Beyond T2 with three-electron density matrices: MgF⁻ at 2.6 Å, (8e, 7o)

The bond is stretched from 1.82 to 2.6 Å. H is the Coulomb Hamiltonian of 8 electrons in the 7 natural orbitals of a ¹A₁ CASSCF/cc-pVDZ solution, with 7 inner orbitals (5 a₁, 1 b₁, 1 b₂) kept full. This finite model is defined by its integrals in double precision, and its lower bounds say nothing about the continuum.

Orbitals (C2v labels; outer means beyond the valence shells):
1 (a₁): F 2sσ
2 (b₁), 3 (b₂): F 2pπ
4 (a₁): F 2pσ
5 (a₁): partly outer F pσ
6 (b₁), 7 (b₂): outer F pπ

The determinant Φ with occupations |2222000⟩ lies at −299.0510 hartree. E is H's lowest singlet eigenvalue, in millihartree (mEh) from there, and −E will be called the correlation energy. How much of the gap that the two-electron conditions leave do the four three-electron conditions close, and which of them matter?

Energy bounds are rounded outwards (lower ones down, upper ones up). The gaps and percentages that follow come from the printed numbers.

⟨H⟩ is linear in the one- and two-electron density matrices (the moments), so its minimum under conditions that every state obeys is a lower bound, here certified in interval arithmetic. The minimizing moments are called the optimum. With annihilators a, occupations n = a†a and their total N, ⟨B†B⟩ ≥ 0 for any linear combination B of monomials aa (D), a†a† (Q) or a†a (G). For aaa (T1) or a†aa (T2), the three-electron terms cancel in ⟨B†B + BB†⟩ ≥ 0. The moments are spin-invariant, and obey the sum rules ⟨X(N − 8)⟩ = ⟨XS_z⟩ = 0 for X = 1 or a†a.

Full CI (142 ¹A₁ functions) gives a state Ψ with the leading weights |2222000⟩ 0.972, |2121110⟩ 0.0057, |2211101⟩ 0.0057, |2112011⟩ 0.0049, |2220200⟩ 0.0049, |2022020⟩ 0.0029. Ψ proves E ≤ −97.9396 and is numerically exact, so a lower bound's gap to that is its own slack. With two-electron moments alone:
conditions | E ≥ | gap | gap over −E | seconds
DQG | −99.822 | 1.8824 | 1.9% | 0.2
DQG+T1 | −99.498 | 1.5584 | 1.6% | 0.4
DQG+T1+T2 | −98.1390 | 0.1994 | 0.20% | 1.4

T1 and T2 each ask only that a sum of two squares be positive. With three-electron moments as further unknowns, each square can be held positive alone: ⟨B†B⟩ ≥ 0 for B of type aaa (D3) and a†a†a† (Q3), which add up to T1, and a†aa (E3) and a†a†a (F3), which add up to T2. The sum rules, now also with X = a†a†aa, tie the 56 electron triples to the 28 pairs. The unknowns grow from 209 to 2,027, and the new conditions are matrices of these sizes, by spatial symmetry.
operators | a₁ | a₂ | b₁ | b₂
D3, Q3, spin 1/2 | 32 | 24 | 28 | 28
D3, Q3, spin 3/2 | 7 | 12 | 8 | 8
E3, F3, spin 1/2 | 99 | 72 | 86 | 86
E3, F3, spin 3/2 | 39 | 36 | 36 | 36

Each line below adds some of them to DQG+T1+T2. An eigenvalue is the least value of a condition's mean square over B with coefficients of norm 1, and the last column has those below −10⁻⁵ of the conditions left out, at the optimum found. That optimum is uncertified. Its three-electron moments do not enter ⟨H⟩ and need not be unique, so one violated inequality can sometimes be mended at no cost, even where the whole condition cannot.
added | E ≥ | gap over −E | share of the DQG+T1+T2 gap closed | seconds | eigenvalues
D3 and Q3 | −98.1389 | 0.20% | 0.1% | 14 | E3 −0.0016, F3 −0.0017
E3 | −97.9551 | 0.016% | 92% | 19 | Q3 −0.00009, F3 −0.00014
F3 | −97.9448 | 0.0053% | 97% | 23 | E3 −0.00001
E3 and F3 | −97.9434 | 0.0039% | 98% | 25 | –
all four | −97.9434 | 0.0039% | 98% | 26 | –

With D3 and Q3, the optimum violates F3, for example on orbitals 1 [F 2sσ] and 6, 7 [outer F pπ]. Take B₁ = a†₆↑a†₇↑a₁↓, B₂ = a†₁↑a†₆↑a₇↓ and B₃ = a†₁↑a†₇↑a₆↓.
rounded mean of | Ψ | optimum
B₁†B₁ = n₁↓(1−n₆↑)(1−n₇↑) = n₁↓ − n₁↓n₆↑ − n₁↓n₇↑ + n₁↓n₆↑n₇↑ | 0.983519 | 0.983359
B₂†B₂ = (1−n₁↑)(1−n₆↑)n₇↓ | 0.000077 | 0.000065
B₃†B₃ = (1−n₁↑)n₆↓(1−n₇↑) | 0.000077 | 0.000065
B₁†B₂ = (1−n₆↑)a†₁↑a†₁↓a₇↓a₇↑ | −0.008414 | −0.008477
B₁†B₃ = −(1−n₇↑)a†₁↑a†₁↓a₆↓a₆↑ | 0.008414 | 0.008477
B₂†B₃ = −(1−n₁↑)a†₇↑a†₇↓a₆↓a₆↑ | −0.000075 | −0.000036
For B = B₁ + 43B₂ − 43B₃, the last column gives ⟨B†B⟩ = 0.983359 + 1849×0.000065 + 1849×0.000065 − 86×0.008477 − 86×0.008477 + 3698×0.000036 = −0.101187, against 0.098407 in Ψ. T2 lets this pass, because the optimum's ⟨BB†⟩ is about 28, which makes up for it. Imposing this 3×3 block alone gains next to nothing.

The optima can be compared with Ψ. In this selection, n with no arrow counts both spins, and S is an orbital's spin.
rounded mean of | Ψ | all four | DQG+T1+T2 | DQG
n₁ | 2.000 | 2.000 | 1.999 | 1.999
n₂, n₃ | 1.983 | 1.983 | 1.983 | 1.982
n₄ | 1.978 | 1.978 | 1.978 | 1.977
n₅ | 0.022 | 0.022 | 0.023 | 0.024
n₆, n₇ | 0.017 | 0.017 | 0.018 | 0.018
a†₅↑a†₅↓a₄↓a₄↑ | −0.070 | −0.071 | −0.071 | −0.074
a†₆↑a†₆↓a₂↓a₂↑ | −0.055 | −0.055 | −0.055 | −0.056
a†₅↑a†₅↓a₂↓a₂↑ | −0.009 | −0.009 | −0.008 | −0.005
S₄·S₅ | −0.008 | −0.008 | −0.008 | −0.008
S₂·S₆ | −0.008 | −0.008 | −0.008 | −0.008

So −97.9434 ≤ E ≤ −97.9396. The three-electron conditions divide the gap by about 0.1994/0.0038 = 52, for 19 times the run time.